Contact forces on a line: energy bounds for ABCD with masses 1 : 2 : 1 : 3

Particles on a continuous line, at zero total momentum, have H = Σpᵢ²/2mᵢ − Σgᵢⱼ δ(xᵢ − xⱼ), with ħ = 1, masses m_A = 1, m_B = 2, m_C = 1 and m_D = 3, and couplings g_AB = 1, g_AC = 4, g_AD = −1, g_BC = 1, g_BD = 2 and g_CD = 1. Bound the bottom E of the spectrum of ABCD, and test its stability.

Bounds given as decimals are rounded outwards (lower ones down, upper ones up), and decimal values of ε down. Percentages come from the printed numbers.

Pairs. If the kinetic energy is shared out as Σaᵢⱼpᵢⱼ², with pᵢⱼ conjugate to xᵢ − xⱼ, each attractive pair contributes at least −g²/4a. With μ the reduced mass, the naive a = 1/(6μ) drops the pairs' overall motion, and Hall and Post's a = (mᵢ + mⱼ)/(2μΣm) does not. Their optimized version also mixes spectators' momenta into each pᵢⱼ (particles are numbered alphabetically). Percentages are gaps to the best upper bound, relative to its size.
The attractive pairs AB, AC, BC, BD and CD get a = (1/4, 1/3, 1/4, 5/36, 2/9) and E ≥ −1 − 12 − 1 − 36/5 − 9/8 = −893/40 (174%), or a = (9/28, 2/7, 9/28, 25/84, 8/21) and E ≥ −7/9 − 14 − 7/9 − 84/25 − 21/32 ≥ −19.572 (140%). With p₁₂ = (p₁ − p₂)/2 + (15/166)p₃ − (43/166)p₄, p₁₃ = (p₁ − p₃)/2 − (3/62)p₂ − (2/31)p₄, p₂₃ = (p₂ − p₃)/2 − (3/22)p₁ + (5/22)p₄, p₂₄ = (p₂ − p₄)/2 + (3/166)p₁ − (1/166)p₃ and p₃₄ = (p₃ − p₄)/2 + (5/34)p₁ − (71/306)p₂, the shares can be a = (0.25888, 0.89251, 0.25454, 0.36508, 0.24204), rounded down, and E ≥ −10.202 (25%).

Orderings. Cut space into the orderings of the particles, and split each contact's g into shares y and y′ for the two orderings that meet there. In one ordering, give the particles numbers u that step up by y from left to right. Completing the squares |∂ᵢΨ + 2mᵢuᵢΨ|², with Σmu shifted to 0, absorbs those shares and leaves the energy ε = −2[Σmu² − (Σmu)²/Σm], so E ≥ min ε. One choice is y = g/2. Another is Barta's, 2mᵢuᵢ = −∂ᵢ ln ψ for ψ = exp(−Σκᵢⱼ|xᵢ − xⱼ|) with κ = μg, and then ε is ψ's local energy. Mirror images are counted together.
Here κ = 2/3 (AB), 2 (AC), −3/4 (AD), 2/3 (BC), 12/5 (BD) and 3/4 (CD).
ordering | ε for y = g/2 | 2mu from ψ | its ε
ABCD | −31/7 | −23/12, −12/5, 23/12, 12/5 | −6.074
ABDC | −45/7 | −23/12, −12/5, 9/10, 41/12 | −9.249
ACBD | −19 | −23/12, 7/12, −16/15, 12/5 | −3.252
ACDB | −117/7 | −23/12, 7/12, −12/5, 56/15 | −6.452
ADBC | −31/7 | −23/12, −39/10, 12/5, 41/12 | −11.649
ADCB | −17/7 | −23/12, −39/10, 25/12, 56/15 | −10.027
BACD | −181/7 | −56/15, −7/12, 23/12, 12/5 | −6.452
BADC | −5/7 | −56/15, −7/12, 9/10, 41/12 | −9.627
BCAD | −97/7 | −56/15, −25/12, 41/12, 12/5 | −12.452
BDAC | −61/7 | −56/15, 12/5, −25/12, 41/12 | −12.452
CABD | −19 | −41/12, 25/12, −16/15, 12/5 | −9.252
CBAD | −1 | −41/12, −12/5, 41/12, 12/5 | −14.074
Halving is limited by BACD, where u = (0, 1/2, 5/2, 3) and E ≥ −2[67/2 − 12²/7] = −181/7 (217%). Barta's choice is limited by CBAD, and gives E ≥ −14.074 (73%).

Best shares. Maximizing min ε, with y + y′ ≥ g at each contact, is a convex problem, whose solution is rounded here. The last column compares its multipliers with the orderings' probabilities in the best one-term trial state, each rounded so that they add up to 1.
ordering | y | ε | probability
ABCD | 0.76, 1.42, −0.26 | −8.365 | 0.070 / 0.073
ABDC | 0.27, 0.91, 1.26 | −8.408 | 0.080 / 0.068
ACBD | 1.86, −0.42, 0.87 | −8.320 | 0.120 / 0.171
ACDB | 1.79, −0.48, 1.13 | −8.417 | 0.126 / 0.143
ADBC | 0.12, 1.09, 0.95 | −8.302 | 0.072 / 0.058
ADCB | 0.19, 1.48, 0.05 | −8.411 | 0.058 / 0.052
BACD | 0.24, 1.8, −0.62 | −8.317 | 0.050 / 0.051
BADC | 0.73, 0.15, 1.62 | −8.368 | 0.044 / 0.047
BCAD | 0.07, 2.2, −1.19 | −8.418 | 0.056 / 0.043
BDAC | 1.12, −1.15, 2.21 | −8.359 | 0.136 / 0.111
CABD | 2.14, −0.78, 0.88 | −8.350 | 0.121 / 0.134
CBAD | 0.93, 1.78, −1.12 | −8.392 | 0.067 / 0.049
So E ≥ −8.418, and with six decimals in y, E ≥ −8.367 (2.6%, 0.1 s).

Upper bounds. The state exp(−Σ c × gap between neighbours) is continuous if each rate c depends only on the two groups that the gap separates, and an ordering then has weight Π1/c, as does its mirror image.
Barta's ψ has c = 23/12 (A|BCD), 56/15 (B|ACD), 41/12 (C|ABD), 12/5 (D|ABC), 259/60 (AB|CD), 4/3 (AC|BD) and 349/60 (AD|BC), and the weighted mean of its unrounded ε gives E ≤ −7.582. Rates (2.5, 3.6, 3.2, 3, 4.7, 2, 5.5) give −8.035, and a sum of six such terms gives −8.151 (7.9 s).

Result. The same method bounds the fragments, whose energies are the break-up thresholds. For the whole cluster, −8.367 ≤ E ≤ −8.151. The thresholds obey E(BD) + E(AC) ≥ −6.400, E(ABC) ≥ −5.404, E(ACD) ≥ −4.161 and E(BCD) ≥ −3.690, and the rest are no lower than the last, so ABCD is stable by at least 1.7.